Sharing out the kinetic energy in H₁₀⁹⁺ as a 5-pointed star

Nuclei 1–5 (charge 1) are at height z = 0, 0.425 from the z axis, at azimuths 0°, 72°, …, 288°; nuclei 6–10 (charge 1) are at height z = 0, 0.625 from the z axis, at azimuths 36°, 108°, …, 324°. They are held fixed. An electron in ℝ³, at distances r₁, …, r₁₀ from them, has H = −½Δ − 1/r₁ − … − 1/r₁₀ in atomic units. How well do fragments of fewer than 10 nuclei bound its ground energy E from below?

Bounds are rounded outwards (lower ones down, upper ones up). Gaps, and the percentages of them closed, come from the printed bounds.

The point group D₅h makes the sites within {1–5} and {6–10} equivalent. The distances are
site | to 1–5 | to 6–10
1 | 0.4996 (×2), 0.808 (×2) | 0.376 (×2), 0.858 (×2), 1.05
6 | 0.376 (×2), 0.858 (×2), 1.05 | 0.735 (×2), 1.19 (×2)

If H is an average of Hamiltonians with charges on fewer sites, E is at least the average of their ground energies, since H's ground state is a trial state for each of these fragments. If each fragment's weight is shared among its images under D₅h, it's enough to match the total charges 5 on {1–5} and 5 on {6–10}. Single atoms do best with charge 10 each and the weights 1/2 and 1/2, which gives E ≥ −50. For more sites, a search with linear programs picks weights, and charges in steps of 0.5. Beyond pairs it skips some sets of sites, favouring the most spread out. Pairs are certified in spheroidal coordinates, larger fragments by Birman–Schwinger.

With nearest-neighbour pairs:
−½Δ − 5/r₁ − 5/r₆ (sites 0.376 apart) ≥ −28.35, weight 1
Its images average to H, so E ≥ −28.35.

With all pairs:
−½Δ − 5/r₁ − 5/r₈ (sites 1.05 apart) ≥ −17.78, weight 1
Its images average to H, so E ≥ −17.78.

With triples:
−½Δ − 3/r₁ − 3/r₃ − 3/r₉ (sites 0.808, 0.858, 0.858 apart) ≥ −13.36, weight 2/11
−½Δ − 3.5/r₁ − 3.5/r₃ − 3.5/r₉ ≥ −16.45, weight 4/11
−½Δ − 3/r₁ − 3.5/r₇ − 3.5/r₉ (sites 0.858, 0.858, 1.19 apart) ≥ −14.12, weight 5/11
The charges add up: (2/11)(6) + (4/11)(7) + (5/11)(3) = 5 on {1–5}; (2/11)(3) + (4/11)(3.5) + (5/11)(7) = 5 on {6–10}. So E ≥ −(2/11)(13.36) − (4/11)(16.45) − (5/11)(14.12) ≥ −14.83.

With quadruples:
−½Δ − 2.5/r₁ − 1.5/r₂ − 2.5/r₃ − 3/r₉ (sites 0.4996, 0.808, 0.858, 0.4996, 1.05, 0.858 apart) ≥ −14.11, weight 16/29
−½Δ − 3/r₁ − 2.5/r₇ − 2/r₈ − 2.5/r₉ (sites 0.858, 1.05, 0.858, 0.735, 1.19, 0.735 apart) ≥ −13.54, weight 9/29
−½Δ − 3.5/r₁ − 3/r₇ − 2.5/r₈ − 3/r₉ ≥ −17.09, weight 4/29
The charges add up: (16/29)(6.5) + (9/29)(3) + (4/29)(3.5) = 5 on {1–5}; (16/29)(3) + (9/29)(7) + (4/29)(8.5) = 5 on {6–10}. So E ≥ −(16/29)(14.11) − (9/29)(13.54) − (4/29)(17.09) ≥ −14.35.

All 10 nuclei together, with 18 Sturmian shells each, give −13.9215 ≤ E ≤ −13.9200 in 4.0 s. Gaps are measured from −13.9200.
fragments | site sets tried | lower | gap/(−E) | previous gap closed | added time
atoms | 2 | −50 | 259% | – | –
nearest-neighbour pairs | 1 | −28.35 | 104% | 60% | 0.2 s
all pairs | 7 | −17.78 | 28% | 73% | 0.7 s
triples | 7 | −14.83 | 6.5% | 76% | 15 s
quadruples | 6 | −14.35 | 3.1% | 53% | 24 s

By weight, the chosen pairs are 1.05 apart, against 0.750 over all 45 pairs. Searching again without one pair and its equivalents takes −17.78 to −18.42 for {1,8}. The pair bound lets each fragment choose its own state, with these uncertified moments:
state | ⟨−½Δ⟩ | ⟨1/r⟩ at 1–5 | ⟨1/r⟩ at 6–10
{1,8}, charges 5, 5 | 11.1 | 2.89 | 2.89
all 10 | 3.8 | 1.97 | 1.58
On average they pay 11.1 of kinetic energy for 28.9 of attraction, where the real state pays 3.8 for 17.7.